Linear H₄³⁺ along a magnetic field of 4.7e7 T

Nuclei of charges 1, 1, 1 and 1 are fixed on the z axis at −0.9, −0.3, 0.3 and 0.9, at distances r₁, r₂, r₃ and r₄ from the electron. In atomic units the nonrelativistic electron has H = ½(p + A)² − 100 − 1/r₁ − 1/r₂ − 1/r₃ − 1/r₄, with A = 100(−y, x, 0), so B = 200, and the lowest Landau level is at 0. In the 3D continuum, enclose E, the lowest level with L_z = −2.

Bounds, including those on constants and percentages, are rounded outwards (lower ones down, upper ones up), as are the least and greatest depths. Gaps and percentages come from the printed numbers.

A share 0.075 of p²/2 holds the united charge's level n = 3 at −(8/9)/0.075, and lowers the Landau level by 300(1 − √0.925) ≈ 11.5, so E ≥ −23.4.

The Landau level n costs 200n. Let Vₙ(z) be the attraction's element between levels 0 and n. A unit charge at the origin has V₀ = 10·[(3 − 4ζ² + 4ζ⁴)g + 6ζ − 4ζ³]/8, with ζ = 10·|z| and g = √π exp(ζ²) erfc ζ. That peaks at (3/8)√(100π) ≤ 6.65, where (Vₙ/V₀)² = 1/12, 3/128 and 5/512 for n = 1, 2, 3, and falls as 1/|z| − 0.015/|z|³. On n ≥ 1, a computed matrix norm gives 1/r ≤ 0.53n√B, so the attraction uses at most 4·0.53/√200 ≤ 0.15 of those levels' cost. Completing the square on them puts E between the lowest levels of the 1D wells V₀ (of all the nuclei) and
  W = V₀ + Y/0.85,  Y = Σ Vₙχₙ over all n ≥ 1.
Freezing z gives χₙ = Vₙ/(200n), and Schur's test allows the smoothed χₙ = (200n + ½p_z²)⁻¹Vₙ. The table's Y is summed from unrounded Vₙ.
z | axial attraction | V₀ | V₁ | V₂ | frozen Y | smoothed Y
0 | 8.89 | 8.00 | 0.407 | 0.056 | 8.4e-4 | 9.9e-4
0.3 | ∞ | 10.7 | 1.99 | 1.0 | 0.024 | 0.020
0.6 | 8.44 | 7.57 | 0.398 | 0.056 | 8.0e-4 | 9.5e-4
0.9 | ∞ | 9.63 | 1.96 | 1.0 | 0.023 | 0.019
0.95 | 22.9 | 9.01 | 1.60 | 0.74 | 0.015 | 0.013
1 | 12.7 | 8.02 | 1.07 | 0.39 | 0.0062 | 0.0063
1.1 | 7.46 | 6.29 | 0.445 | 0.097 | 0.0010 | 0.0012
1.3 | 4.58 | 4.36 | 0.110 | 0.0097 | 6.0e-5 | 6.9e-5
1.9 | 2.44 | 2.42 | 0.0114 | 1.8e-4 | 6.5e-7 | 6.7e-7
4.9 | 0.832 | 0.832 | 3.29e-4 | 3.4e-7 | 5.4e-10 | 5.4e-10

The nodes of u″ = −q²u, q² = 2(depth + ε), count the levels below ε. Take ε = −8.76 with the frozen W's greatest depth in each step, and ε = −7.79 with V₀'s least. Start from u′(0) = 0, by symmetry, and carry q and u′/u unrounded.
z | greatest | q | final u′/u | least | q | final u′/u
0 to 0.12 | 8.54 | 0.663i | 0.0527 | 7.99 | 0.632 | −0.0481
0.12 to 0.19 | 9.38 | 1.11 | −0.0342 | 8.53 | 1.22 | −0.152
0.19 to 0.25 | 10.3 | 1.75 | −0.220 | 9.36 | 1.77 | −0.345
0.25 to 0.35 | 10.8 | 2.02 | −0.648 | 10.2 | 2.20 | −0.865
0.35 to 0.41 | 10.3 | 1.75 | −0.868 | 9.21 | 1.69 | −1.09
0.41 to 0.49 | 9.24 | 0.980 | −1.02 | 8.18 | 0.883 | −1.27
0.49 to 0.7 | 8.19 | 1.07i | −0.986 | 7.54 | 0.707i | −1.58
0.7 to 0.8 | 8.73 | 0.245i | −1.09 | 7.76 | 0.245i | −1.87
0.8 to 1 | 9.67 | 1.35 | −1.88 | 8.01 | 0.663 | −3.13
1 to 1.1 | 8.03 | 1.21i | −2.13 | 6.28 | 1.74i | −4.11
Beyond 1.1 the depths 6.3 and 0 add a node if u′/u < −2.22 and −3.95. With 0 and 1 nodes in z > 0, −8.76 ≤ E ≤ −7.79.

With fine steps, and χ₁ to χ_N smoothed and used in the trial f(z)(|0⟩ + Σχₙ|n⟩):
N | lower | upper | gap/binding | seconds
0 | −8.2678 | −8.2594 | 0.10% | 0.8
1 | −8.2673 | −8.2647 | 0.031% | 0.7
3 | −8.2673 | −8.2653 | 0.024% | 0.8
10 | −8.2673 | −8.2654 | 0.023% | 0.7
40 | −8.2673 | −8.2654 | 0.023% | 0.8
Relative gaps use the electron's binding energy at the best upper bound, 8.2654, or about 225 eV. The adiabatic approximation, which keeps V₀ alone, has its level between −8.2598 and −8.2594. So the fine steps account for a gap of at most 0.0049%, and that approximation misses between 0.067% and 0.096% of the binding. The binding energy is overstated 2.8 times by the shared kinetic energy.

The adiabatic state has ⟨V₀⟩ ≈ 8.77 and √⟨z²⟩ ≈ 0.505 (uncertified), and rms distance from the axis √(6/200) ≈ 0.173.

At spacing R the nuclei repel with (13/3)/R:
R | E from | to | total from | to
0.15 | −13.937 | −13.925 | 14.951 | 14.964
0.3 | −11.415 | −11.410 | 3.029 | 3.035
0.45 | −9.579 | −9.575 | 0.050 | 0.055
0.6 | −8.268 | −8.265 | −1.046 | −1.042
0.9 | −6.571 | −6.569 | −1.757 | −1.754
1.2 | −5.551 | −5.549 | −1.940 | −1.937
2.4 | −3.936 | −3.934 | −2.131 | −2.128
These points don't bracket a minimum. A lone H with L_z = −2 has its lowest level between −2.803 and −2.801, below every total here.